A lower bound worked in full for phosphinoacetylene (H₂PCCH), (4e, 4o)

The model geometry is Cs, with these bond lengths in Å: C1–C2 1.22; C2–P 1.77; C1–H1 1.07; P–H2, P–H3 1.41. Angles: C2–C1–H1 180°, C1–C2–P 180°, H2–P–C2 99°, H2–P–H3 95°. H is the Coulomb Hamiltonian of 4 electrons in the 4 natural orbitals of a ¹A′ CASSCF/cc-pVDZ solution, with 13 inner orbitals (11 a′, 2 a″) kept full.

Orbitals (Cs labels; main atomic weights):
1 (a′): π(C1–C2); C1 2p 51%, C2 2p 48%
2 (a″): π(C1–C2); C2 2p 51%, C1 2p 48%
3 (a″): π*(C1–C2); C1 2p 52%, C2 2p 47%
4 (a′): π*(C1–C2); C 2p 98%

With E_pq = Σ_σ a†_pσ a_qσ, and leaving out the constant energy of the nuclei and inner orbitals, H = Σ h_pq E_pq + ½ Σ (pq|rs)(E_pq E_rs − δ_qr E_ps). The integrals below, rounded to whole millihartrees (mEh), define this finite model, whose lower bounds say nothing about the continuum. Those not related to them by permutation symmetry are zero.
h₁₁ = −1729, h₂₂ = −1730, h₃₃ = −1405, h₄₄ = −1392, h₁₄ = 4, h₂₃ = 6
(11|11) = 476, (22|22) = 473, (33|33) = 515, (44|44) = 515, (11|22) = 436, (11|33) = 447, (11|44) = 482, (22|33) = 480, (22|44) = 446, (33|44) = 475
(12|12) = 19, (13|13) = 14, (14|14) = 138, (23|23) = 138, (24|24) = 14, (34|34) = 20
(11|14) = −5, (11|23) = −5, (12|13) = −1, (12|34) = 17, (13|24) = 14, (13|34) = −1, (14|22) = 1, (14|23) = 111, (14|33) = −6, (14|44) = −3, (22|23) = 1, (23|33) = −7, (23|44) = −2

Enclose its lowest singlet energy E by a trial state and a certificate short enough to check.

Energy bounds are rounded outwards (lower ones down, upper ones up), and floors on eigenvalues and the certificate's constant are rounded down. Gaps come from the printed energies.

The determinant Φ with occupations |2200⟩ has E₀ = 2h₁₁ + 2h₂₂ + (11|11) + (22|22) + 4(11|22) − 2(12|12) = −4263. These orthogonal functions have its spin:
E₃₂E₄₁Φ, with squared norm 4 and coupling to Φ −2(13|24) + 4(14|23) = 416
E₃₂²Φ/2, with coupling to Φ (23|23) = 138, lies −2h₂₂ + 2h₃₃ − (22|22) + (33|33) − 4(11|22) + 4(11|33) + 2(12|12) − 2(13|13) = 746 above it
E₄₁²Φ/2, with coupling to Φ (14|14) = 138
E₃₁²E₄₂²Φ/4, with coupling to Φ 0
On Φ and these, H − E₀ has the lower triangle [0; 416, 4062; 138, 410, 746; 138, 410, 0, 763; 0, 416, 138, 138, 1559]. The coefficients 1, −0.07, −0.14, −0.14, 0.04 give E ≤ −4263 − 72.8942/1.0604 ≤ −4331.74. Full CI, which is numerically exact, gives E ≤ −4333.940, so the correlation energy E₀ − E is 70.940 mEh.

On 4 electrons, H is a sum over pairs of K = (h + h′)/3 + v, where h and h′ act on the pair's two electrons and v is their repulsion. A singlet has on average 3 singlet and 3 triplet pairs. Each costs at least K's lowest eigenvalue for its spin (the D condition). The normalized pair 11 has 2×(−1729)/3 + 476 = −676.7, and 12 has (−1729 − 1730)/3 + 436 ± 19. Here are K's blocks, as rounded lower triangles, each with a floor on its eigenvalues that was proved by exact elimination.
Singlet 11, 14, 22, 23, 33, 44: [−676.7; −5.2, −420.3; 19.0, 0, −680.3; −1.4, 31.0, 4.2, −427.0; 14.0, −1.4, 138.0, −7.1, −421.7; 138.0, −2.4, 14.0, 0, 20.0, −413.0] ≥ −747.6
Singlet 12, 13, 24, 34: [−698.0; −4.0, −583.7; 2.3, 128.0, −580.7; 125.0, −5.7, 0, −437.3] ≥ −748.5
Triplet 12, 13, 24, 34: [−736.0; −2.0, −611.7; −2.3, −94.0, −608.7; −97.0, 3.7, 0, −477.3] ≥ −768.5
Triplet 14, 23: [−696.3; 3.0, −703.0] ≥ −704.2
So E ≥ −3×748.5 − 3×768.5 = −4551.0, a gap of 306% of the correlation energy.

Holes give the Q condition. The full shell has the Fock elements F₁₁ = −1729 + 476 + 2×436 − 19 + 2×447 − 14 + 2×482 − 138 = 1306, F₂₂ = −1730 + 473 + 2×436 − 19 + 2×480 − 138 + 2×446 − 14 = 1296, F₃₃ = −1405 + 515 + 2×447 − 14 + 2×480 − 138 + 2×475 − 20 = 1742, F₄₄ = −1392 + 515 + 2×482 − 138 + 2×446 − 14 + 2×475 − 20 = 1757, F₁₄ = −13 and F₂₃ = −13, and the energy tr(h + F) = −155. Its 4 holes have −F for h and the same repulsion, and form 3 singlet and 3 triplet pairs.
Singlet 11, 14, 22, 23, 33, 44: [−394.7; −0.9, −401.0; 19.0, 0, −391.0; −1.4, 31.0, 7.5, −394.7; 14.0, −1.4, 138.0, −3.8, −646.3; 138.0, 1.9, 14.0, 0, 20.0, −656.3] ≥ −722.2
Singlet 12, 13, 24, 34: [−412.3; −1.7, −555.0; 5.3, 128.0, −557.7; 125.0, −2.7, 2.3, −671.3] ≥ −721.9
Triplet 12, 13, 24, 34: [−450.3; 0.3, −583.0; −5.3, −94.0, −585.7; −97.0, 0.7, 2.3, −711.3] ≥ −743.5
Triplet 14, 23: [−677.0; 3.0, −670.7] ≥ −678.2
So E ≥ −155 − 3×722.2 − 3×743.5 = −4552.1, a gap of 308%.

Subtracting squares first does better. Let γ_pq = ⟨E_pq⟩ and Γ_pq,rs = Σ_στ ⟨a†_pσ a†_qτ a_sτ a_rσ⟩ = Γ_qp,sr = Γ_rs,pq in a real state, so that ⟨H⟩ = Σ h_pq γ_pq + ½ Σ (pr|qs) Γ_pq,rs. ‖B‖² is ⟨B†B⟩ summed over any spin components, P†_pq = a†_p↑a†_q↓ + a†_q↑a†_p↓ (one term if p = q), and σ_pq = a†_p σ a_q with Pauli's matrices.
s₁ = ‖E₁₄ + 0.94E₂₃ + 0.29E₃₂ + 0.28E₄₁‖² = 0.0784γ₁₁ + 0.0841γ₂₂ + 0.8836γ₃₃ + γ₄₄ + 1.0784Γ₁₄,₄₁ + 0.9677Γ₂₃,₃₂ + 0.56Γ₁₁,₄₄ + 1.1064Γ₁₂,₄₃ + 2.0424Γ₁₃,₄₂ + 0.5452Γ₂₂,₃₃
s₂ = ‖P†₂₂ + 0.82P†₁₁ + 0.17P†₃₃ + 0.14P†₄₄‖² = 1.7209 − 0.6724γ₁₁ − γ₂₂ − 0.0289γ₃₃ − 0.0196γ₄₄ + 0.3362Γ₁₁,₁₁ + 0.5Γ₂₂,₂₂ + 0.01445Γ₃₃,₃₃ + 0.0098Γ₄₄,₄₄ + 0.82Γ₁₁,₂₂ + 0.1394Γ₁₁,₃₃ + 0.1148Γ₁₁,₄₄ + 0.17Γ₂₂,₃₃ + 0.14Γ₂₂,₄₄ + 0.0238Γ₃₃,₄₄
s₃ = ‖E₁₂ + 0.9E₄₃ + 0.82E₂₁ + 0.78E₃₄‖² = 0.6724γ₁₁ + γ₂₂ + 0.81γ₃₃ + 0.6084γ₄₄ + 1.6724Γ₁₂,₂₁ + 1.4184Γ₃₄,₄₃ + 1.64Γ₁₁,₂₂ + 3.0792Γ₁₃,₂₄ + 3.036Γ₁₄,₂₃ + 1.404Γ₃₃,₄₄
s₄ = ‖P†₁₁ − 0.22P†₁₄ + 0.18P†₄₄‖² = 1.1292 − 1.0484γ₁₁ − 0.0808γ₄₄ + 0.5192γ₁₄ + 0.5Γ₁₁,₁₁ + 0.0484Γ₁₄,₁₄ + 0.0484Γ₁₄,₄₁ + 0.0162Γ₄₄,₄₄ − 0.44Γ₁₁,₁₄ + 0.18Γ₁₁,₄₄ − 0.0792Γ₁₄,₄₄
s₅ = ‖P†₂₂ + 0.8P†₂₃‖² = 2.28 − 1.64γ₂₂ − 0.64γ₃₃ − 1.6γ₂₃ + 0.5Γ₂₂,₂₂ + 0.64Γ₂₃,₂₃ + 0.64Γ₂₃,₃₂ + 1.6Γ₂₂,₂₃
s₆ = ‖E₂₄ + 0.97E₁₃‖² = 0.9409γ₃₃ + γ₄₄ + 0.9409Γ₁₃,₃₁ + Γ₂₄,₄₂ + 1.94Γ₁₄,₃₂
s₇ = ‖σ₂₃ + 0.99σ₁₄ − 0.2σ₃₂ − 0.19σ₄₁‖² = 0.1083γ₁₁ + 0.12γ₂₂ + 3γ₃₃ + 2.9403γ₄₄ − 2.0324Γ₁₄,₁₄ − 1.0162Γ₁₄,₄₁ − 2.08Γ₂₃,₂₃ − 1.04Γ₂₃,₃₂ + 1.1286Γ₁₁,₄₄ + 1.552Γ₁₂,₃₄ + 0.776Γ₁₂,₄₃ − 4.112Γ₁₃,₂₄ − 2.056Γ₁₃,₄₂ + 1.2Γ₂₂,₃₃
s₈ = ‖E₂₃ − 0.95E₁₄ + 0.03E₄₁ − 0.01E₃₂‖² = 0.0009γ₁₁ + 0.0001γ₂₂ + γ₃₃ + 0.9025γ₄₄ + 0.9034Γ₁₄,₄₁ + 1.0001Γ₂₃,₃₂ − 0.057Γ₁₁,₄₄ + 0.079Γ₁₂,₄₃ − 1.9006Γ₁₃,₄₂ − 0.02Γ₂₂,₃₃
s₉ = ‖E₂₁ + 0.92E₃₄ − 0.85E₁₂ − 0.75E₄₃‖² = γ₁₁ + 0.7225γ₂₂ + 0.5625γ₃₃ + 0.8464γ₄₄ + 1.7225Γ₁₂,₂₁ + 1.4089Γ₃₄,₄₃ − 1.7Γ₁₁,₂₂ + 3.115Γ₁₃,₂₄ − 3.064Γ₁₄,₂₃ − 1.38Γ₃₃,₄₄
s₁₀ = ‖P†₁₁ − 0.82P†₂₂ + 0.12P†₄₄ − 0.1P†₃₃‖² = 1.6968 − γ₁₁ − 0.6724γ₂₂ − 0.01γ₃₃ − 0.0144γ₄₄ + 0.5Γ₁₁,₁₁ + 0.3362Γ₂₂,₂₂ + 0.005Γ₃₃,₃₃ + 0.0072Γ₄₄,₄₄ − 0.82Γ₁₁,₂₂ − 0.1Γ₁₁,₃₃ + 0.12Γ₁₁,₄₄ + 0.082Γ₂₂,₃₃ − 0.0984Γ₂₂,₄₄ − 0.012Γ₃₃,₄₄

In ⟨H⟩ − 178.1s₁ − 51s₂ − 9s₃ − 25s₄ − 6.9s₅ − 44.5s₆ − 13s₇ − 56s₈ − 19s₉ − 9s₁₀, these coefficients change:
constant: −1.7209×51 − 1.1292×25 − 2.28×6.9 − 1.6968×9 ≥ −147
γ₁₁: −1729 − 0.0784×178.1 + 0.6724×51 − 0.6724×9 + 1.0484×25 − 0.1083×13 − 0.0009×56 − 19 + 9 ≈ −1699.97
γ₂₂: −1730 − 0.0841×178.1 + 51 − 9 + 1.64×6.9 − 0.12×13 − 0.0001×56 − 0.7225×19 + 0.6724×9 ≈ −1700.9
γ₃₃: −1405 − 0.8836×178.1 + 0.0289×51 − 0.81×9 + 0.64×6.9 − 0.9409×44.5 − 3×13 − 56 − 0.5625×19 + 0.01×9 ≈ −1711.24
γ₄₄: −1392 − 178.1 + 0.0196×51 − 0.6084×9 + 0.0808×25 − 44.5 − 2.9403×13 − 0.9025×56 − 0.8464×19 + 0.0144×9 ≈ −1721.77
γ₁₄: 8 − 0.5192×25 = −4.98
γ₂₃: 12 + 1.6×6.9 = 23.04
Γ₁₁,₁₁: 238 − 0.3362×51 − 0.5×25 − 0.5×9 ≈ 203.85
Γ₁₂,₂₁: 19 − 1.6724×9 − 1.7225×19 ≈ −28.78
Γ₁₃,₃₁: 14 − 0.9409×44.5 ≈ −27.87
Γ₁₄,₁₄: 482 − 0.0484×25 + 2.0324×13 ≈ 507.21
Γ₁₄,₄₁: 138 − 1.0784×178.1 − 0.0484×25 + 1.0162×13 − 0.9034×56 ≈ −92.65
Γ₂₂,₂₂: 236.5 − 0.5×51 − 0.5×6.9 − 0.3362×9 ≈ 204.52
Γ₂₃,₂₃: 480 − 0.64×6.9 + 2.08×13 ≈ 502.62
Γ₂₃,₃₂: 138 − 0.9677×178.1 − 0.64×6.9 + 1.04×13 − 1.0001×56 ≈ −81.25
Γ₂₄,₄₂: 14 − 44.5 = −30.5
Γ₃₃,₃₃: 257.5 − 0.01445×51 − 0.005×9 ≈ 256.72
Γ₃₄,₄₃: 20 − 1.4184×9 − 1.4089×19 ≈ −19.53
Γ₄₄,₄₄: 257.5 − 0.0098×51 − 0.0162×25 − 0.0072×9 ≈ 256.53
Γ₁₁,₁₄: −10 + 0.44×25 = 1
Γ₁₁,₂₂: 19 − 0.82×51 − 1.64×9 + 1.7×19 + 0.82×9 = 2.1
Γ₁₁,₃₃: 14 − 0.1394×51 + 0.1×9 ≈ 7.79
Γ₁₁,₄₄: 138 − 0.56×178.1 − 0.1148×51 − 0.18×25 − 1.1286×13 + 0.057×56 − 0.12×9 ≈ 15.35
Γ₁₂,₃₄: 28 − 1.552×13 ≈ 7.82
Γ₁₂,₄₃: 222 − 1.1064×178.1 − 0.776×13 − 0.079×56 ≈ 10.44
Γ₁₃,₂₄: 34 − 3.0792×9 + 4.112×13 − 3.115×19 ≈ 0.56
Γ₁₃,₄₂: 222 − 2.0424×178.1 + 2.056×13 + 1.9006×56 ≈ −8.59
Γ₁₄,₂₃: 34 − 3.036×9 + 3.064×19 ≈ 64.89
Γ₁₄,₃₂: 28 − 1.94×44.5 = −58.33
Γ₁₄,₄₄: −6 + 0.0792×25 = −4.02
Γ₂₂,₂₃: 2 − 1.6×6.9 = −9.04
Γ₂₂,₃₃: 138 − 0.5452×178.1 − 0.17×51 − 1.2×13 + 0.02×56 − 0.082×9 ≈ 17.01
Γ₂₂,₄₄: 14 − 0.14×51 + 0.0984×9 ≈ 7.75
Γ₃₃,₄₄: 20 − 0.0238×51 − 1.404×9 + 1.38×19 + 0.012×9 ≈ 32.48
Sharing each, unrounded, among its equal moments gives new integrals, and a new K.
Singlet 11, 14, 22, 23, 33, 44: [−725.61; −0.47, −726.02; 2.10, 0, −724.89; −1.41, 3.28, −0.96, −716.01; 7.79, −1.41, 17.01, −4.47, −627.39; 15.35, −4.02, 7.75, 0, 32.48, −634.79] ≥ −728.62
Singlet 12, 13, 24, 34: [−726.40; −2.16, −717.94; 0.17, −4.02, −725.39; 9.13, −7.83, 1.84, −688.87] ≥ −728.62
Triplet 12, 13, 24, 34: [−668.85; −0.16, −662.20; −0.17, 4.57, −664.39; −1.31, 5.83, 1.84, −649.80] ≥ −669.00
Triplet 14, 23: [−540.72; 61.61, −553.51] ≥ −609.06
So E ≥ −147 − 3×728.62 − 3×669.00 = −4339.86, a gap of 8.3%, and with the short trial state −4339.86 ≤ E ≤ −4331.74.

What each square buys, with the weights optimized afresh each time:
square | E ≥ with those up to it | E ≥ with all but it
s₁ | −4376.1 | −4530.0
s₂ | −4357.9 | −4348.7
s₃ | −4355.8 | −4350.9
s₄ | −4351.9 | −4346.7
s₅ | −4348.5 | −4342.3
s₆ | −4347.1 | −4344.6
s₇ | −4345.5 | −4344.2
s₈ | −4342.6 | −4345.2
s₉ | −4338.9 | −4342.6
s₁₀ | −4338.5 | −4338.9

A semidefinite program over all squares of aa, a†a† and a†a (DQG) certifies −4336.27 (a gap of 3.3%, in 0.02 s). Adding T1 and T2′, the sums of two squares of cubic operators whose three-electron terms cancel, gives −4334.621 (a gap of 0.96%, in 0.04 s).